A moment bootstrap for the spinless t–V model on the simple hexagonal lattice at n = 1/4

Spinless fermions move on an infinite three-dimensional lattice. The bond vectors, in the lattice basis, are of two types:
  α: (1,0,0), (0,1,0), (1,1,0), with t = 1, V = 2
  β (between layers): (0,0,1), with t = 0.5, V = 1
Each site has eight bonds.

  H = Σ_bonds [−t T_ij + V n_i n_j],

with T_ij = c†_i c_j + h.c. and n_i = c†_i c_i. There are n = 1/4 fermions per site, and e is the ground-state energy per site. Which families of operators raise the lower bound on e most?

Bounds on e are rounded outwards (lower ones down, upper ones up), and a tiny safety margin can shift even round values. Gaps and percentages come from the rounded bounds.

For any operators O_a, the matrix ⟨O_a† O_b⟩ is positive semidefinite. The expectation values (moments) of a ground state averaged over the symmetries of H obey this. So the least energy of all symmetric moments that do, and that have the given density, is a lower bound, which a sum of squares certifies. Sites are named by position, so 100 is the site at (1,0,0). The equation of motion
  [c(111), H] = −[c(001) + c(011) + c(101) + c(121) + c(211) + c(221)] − 0.5 [c(110) + c(112)] + 2 [n(001) + n(011) + n(101) + n(121) + n(211) + n(221)] c(111) + [n(110) + n(112)] c(111)
suggests which O to try.

Positive density matrices on single bonds, kept throughout, give e ≥ −1.7501. At that optimum the amplitudes g = ⟨c†_i c_j⟩ around a site have Σg² = 8 × 0.250² ≈ 0.500, above Pauli's limit ⟨n⟩(1 − ⟨n⟩) = 0.250 × 0.750 ≈ 0.188. Operators are taken from windows: those of radius 0 to 2, counted in bonds, around the sites 000 010 100 110 hold 4, 22 and 66 sites. Taking as O every c_i and c†_i in the largest window gives −0.9800. With windows of radius 0, 1 and 2 this bound is −1.7501, −1.0434 and −0.9800.

Upper bounds come from trial states. Uncorrelated sites, filled at random, have energy 0.4375. A Hartree–Fock state with about equal densities on all sites gives e ≤ −0.6310. Separate rods holding 7/12 of the bonds, in matrix-product states of bond dimension 50, give e ≤ −0.5096. A gap is the distance from a lower bound to −0.6310, relative to the energy 0.4375 + 0.6310 = 1.0685 gained over the uncorrelated sites.

Each round now tries every remaining family and keeps the best. One-site operators fill the window of radius 2, and the others that of radius 1, which has 47 bonds. Here a pair i, j is a bond; a triple i, j, k is any three connected sites; l is two bonds from i; ñ_i = n_i − ½. Adjoints are included. The 6-site ρ is the density matrix of the sites 000 001 010 011 110 111. Trials above a size limit were skipped. Each entry is the rise of the rounded lower bound, in percent of the distance 0.3490 from −0.9800 to the upper bound, and 0 stands for anything under 0.05.
family | new moments at first | round 1 | round 2 | round 3 | round 4
{n_i, c†_i c_j} | 199 | 7.6 | 5.2 | kept | kept
c_i c_j | 52 | 0 | 0 | 0 | 0
ñ_i c_j | 278 | 50.0 | kept | kept | kept
ñ_i ñ_j | 53 | 0 | 0 | 2.4 | kept
c_i c_j c_k | 632 | 0 | 0 | 0 | 0.1
c†_i c_l | 329 | 0 | 0 | not tried | not tried
c_i c_l | 178 | 0 | 0 | 0 | 0
ñ_i c_l | 848 | 0 | not tried | not tried | not tried
6-site ρ | 61 | 0.6 | 1.6 | 1.2 | 0.5
Once {n_i, c†_i c_j} is in, the gain from ñ_i ñ_j grows from 0% to 2.4%. Once ñ_i c_j is in, the gain from 6-site ρ grows from 0.6% to 1.6%.

In the ladder each row adds to those above it. The last columns are some uncertified means at one optimum. Sums and limits use their unrounded values.
added | moments | largest matrix | seconds for this solve alone | lower bound | gap | T_ij on α | n_i n_j on α | T_ij on β | n_i n_j on β | Σg² | Pauli's limit
bonds only | 5 | 2 | <0.1 | −1.7501 | 105% | 0.500 | 0.000 | 0.500 | 0.000 | 0.500 | 0.188
c_i | 44 | 66 | <0.1 | −0.9800 | 33% | 0.308 | 0.000 | 0.113 | 0.000 | 0.149 | 0.188
ñ_i c_j | 322 | 160 | 2 | −0.8056 | 16% | 0.289 | 0.015 | 0.092 | 0.019 | 0.129 | 0.188
{n_i, c†_i c_j} | 507 | 161 | 3 | −0.7873 | 15% | 0.287 | 0.016 | 0.095 | 0.022 | 0.128 | 0.188
ñ_i ñ_j | 678 | 208 | 4 | −0.7789 | 14% | 0.291 | 0.019 | 0.098 | 0.029 | 0.132 | 0.188
6-site ρ | 709 | 208 | 5 | −0.7772 | 14% | 0.291 | 0.019 | 0.099 | 0.030 | 0.132 | 0.188

From the bound −0.7772 after round 4, leaving out c_i costs 0.1550; ñ_i c_j costs 0.1080; {n_i, c†_i c_j} costs 0.0228; ñ_i ñ_j costs 0.0060; 6-site ρ costs 0.0017.

The gap 0.1462 of the best bound splits among the terms of H by the difference of their uncertified means:
term | coefficient per site | mean in the bound | in the best trial state | part of the gap
T_ij on α bonds | −3 | 0.2914 | 0.3004 | −0.027
n_i n_j on α bonds | 6 | 0.0194 | 0.0399 | 0.123
T_ij on β bonds | −0.5 | 0.0985 | 0.0620 | 0.018
n_i n_j on β bonds | 1 | 0.0300 | 0.0615 | 0.032

Result: −0.7772 ≤ e ≤ −0.6310, a gap of 14%.